Four estimates tested against bounds for the spin-1 XXZ model on a triangle with a tail

The bonds ⟨ij⟩ are 1–2, 1–3, 2–3, 3–4. H = Σ J [Δ SᵢᶻSⱼᶻ − SᵢˣSⱼˣ − SᵢʸSⱼʸ], in the sector whose total Sᶻ is N below its maximum. On which side of the lowest eigenvalue E₀ do the usual estimates from three moments of a state φ fall?
  (a) N = 4; J = 2; Δ = 1; φ is built from a configuration of lowest energy
  (b) N = 4; J = 2; Δ = −2; φ is built from a configuration of lowest energy

Bounds are rounded outwards (lower ones down, upper ones up), while estimates and Ritz values are rounded to the nearest. Percentages come from the rounded numbers as printed.

(a) Label each site by its number m of steps down from Sᶻ = 1, and write each coefficient as ψ times the root of the product of the binomial coefficients C(2, m). No off-diagonal element is positive, so by Perron–Frobenius some ground state is nonnegative and has every symmetry. Up to the site permutation (1 2), and flipping all spins, the amplitudes (with their weights) are ψ₁ on 2200 (2), ψ₂ on 2110 (16), ψ₃ on 2101 (16), ψ₄ on 2020 (4), ψ₅ on 2011 (8), ψ₆ on 1120 (8), ψ₇ on 1111 (16). The weight w counts the configurations that share an amplitude, times that product. H is symmetric for the squared norm Σ wψ², and ⟨H⟩ = Σ wψ(Hψ)/Σ wψ². On the amplitudes, H acts as
  (Hψ)₁ = −8ψ₂
  (Hψ)₂ = −ψ₁ − 2ψ₂ − 2ψ₃ − ψ₄ − 2ψ₆
  (Hψ)₃ = −2ψ₂ − 4ψ₃ − 2ψ₅ − 4ψ₇
  (Hψ)₄ = −4ψ₂ − 4ψ₄ − 4ψ₅ − 4ψ₆
  (Hψ)₅ = −4ψ₃ − 2ψ₄ − 2ψ₅ − 4ψ₇
  (Hψ)₆ = −4ψ₂ − 2ψ₄ − 2ψ₆ − 4ψ₇
  (Hψ)₇ = −4ψ₃ − 2ψ₅ − 2ψ₆

φ = (0, 0, 0, 1, 0, 0, 0) has Hφ = (0, −1, 0, −4, −2, −2, 0) and H²φ = (8, 10, 6, 36, 12, 16, 8). Its means of H, H² and H³ are −16/4, 144/4, −1184/4, so its energy is η = −4, with variance σ² = 20 and third central moment κ = 8. In the span of φ and Hφ, the Ritz values are η + y ± √(y² + σ²) with y = κ/(2σ²), here −19/5 ± √(1/25 + 20) ≈ −8.277, 0.677, and φ's squared overlap with the lower state is p = [1 + y/√(y² + σ²)]/2 ≈ 0.522.

For any positive ψ, the lowest level is a weighted average of the entry-by-entry ratios Hψ/ψ, as the overlap of ψ with that nonnegative ground state shows. So the least ratio is a lower bound (Barta), while ⟨H⟩ is an upper bound. ψ = (17, 23, 32, 55, 38, 34, 25) gives Hψ = (−184, −250, −350, −600, −414, −370, −272), with ratios of about −10.82, −10.87, −10.94, −10.91, −10.89, −10.88, −10.88. The least gives E₀ ≥ −175/16 = −10.9375, and ⟨H⟩ = (−6256 − 92000 − 179200 − 132000 − 125856 − 100640 − 108800)/(578 + 8464 + 16384 + 12100 + 11552 + 9248 + 10000) ≤ −10.8999.

Hence −10.9375 ≤ E₀ ≤ −10.8999, a gap of 0.54% of the trial energy's depth below the best unsymmetrized configuration (at −4). Numerically (uncertified) E₀ ≈ −10.9001, so the lower bound has over 99% of the slack.

Set against that enclosure, the estimates from φ (with the Ritz values and p unrounded) are
  Weinstein, η − σ: −8.472, above E₀
  Temple, η − σ²/(β − η) with the upper Ritz value for β: −8.277, above E₀
  Davidson, which multiplies the lower Ritz value's gain on η by 2 − p: −10.319, above E₀
  connected moments, η − σ⁴/κ: −54.000, below E₀
Temple's formula has returned the lower Ritz value, an upper bound: it needs a β that is at most the second level. Weinstein's interval η ± σ always holds some level, but here not the lowest.

(b) Now
  (Hψ)₁ = −8ψ₂
  (Hψ)₂ = −ψ₁ − 2ψ₂ − 2ψ₃ − ψ₄ − 2ψ₆
  (Hψ)₃ = −2ψ₂ + 2ψ₃ − 2ψ₅ − 4ψ₇
  (Hψ)₄ = −4ψ₂ + 8ψ₄ − 4ψ₅ − 4ψ₆
  (Hψ)₅ = −4ψ₃ − 2ψ₄ + 4ψ₅ − 4ψ₇
  (Hψ)₆ = −4ψ₂ − 2ψ₄ + 4ψ₆ − 4ψ₇
  (Hψ)₇ = −4ψ₃ − 2ψ₅ − 2ψ₆

φ = (1, 0, 0, 0, 0, 0, 0) has Hφ = (0, −1, 0, 0, 0, 0, 0) and H²φ = (8, 2, 2, 4, 0, 4, 0). Its means of H, H² and H³ are 0/2, 16/2, −32/2, so η = 0, with σ² = 8 and κ = −16. The Ritz values are −1 ± √(1 + 8) ≈ −4.000, 2.000, and p ≈ 0.333.

ψ = (43, 37, 29, 25, 27, 30, 33) gives Hψ = (−296, −260, −202, −176, −190, −210, −230), with ratios of about −6.88, −7.03, −6.97, −7.04, −7.04, −7, −6.97. The least gives E₀ ≥ −7.04, and ⟨H⟩ = (−25456 − 153920 − 93728 − 17600 − 41040 − 50400 − 121440)/(3698 + 21904 + 13456 + 2500 + 5832 + 7200 + 17424) ≤ −6.9928.

Hence −7.04 ≤ E₀ ≤ −6.9928, a gap of 0.67% of the trial energy's depth below the best unsymmetrized configuration (at 0). Numerically E₀ ≈ −6.9930, so the lower bound has over 99% of the slack.

Set against that enclosure, the estimates from φ (with the Ritz values and p unrounded) are
  Weinstein: −2.828, above E₀
  Temple: −4.000, above E₀
  Davidson: −6.667, above E₀
  connected moments: 4.000, above E₀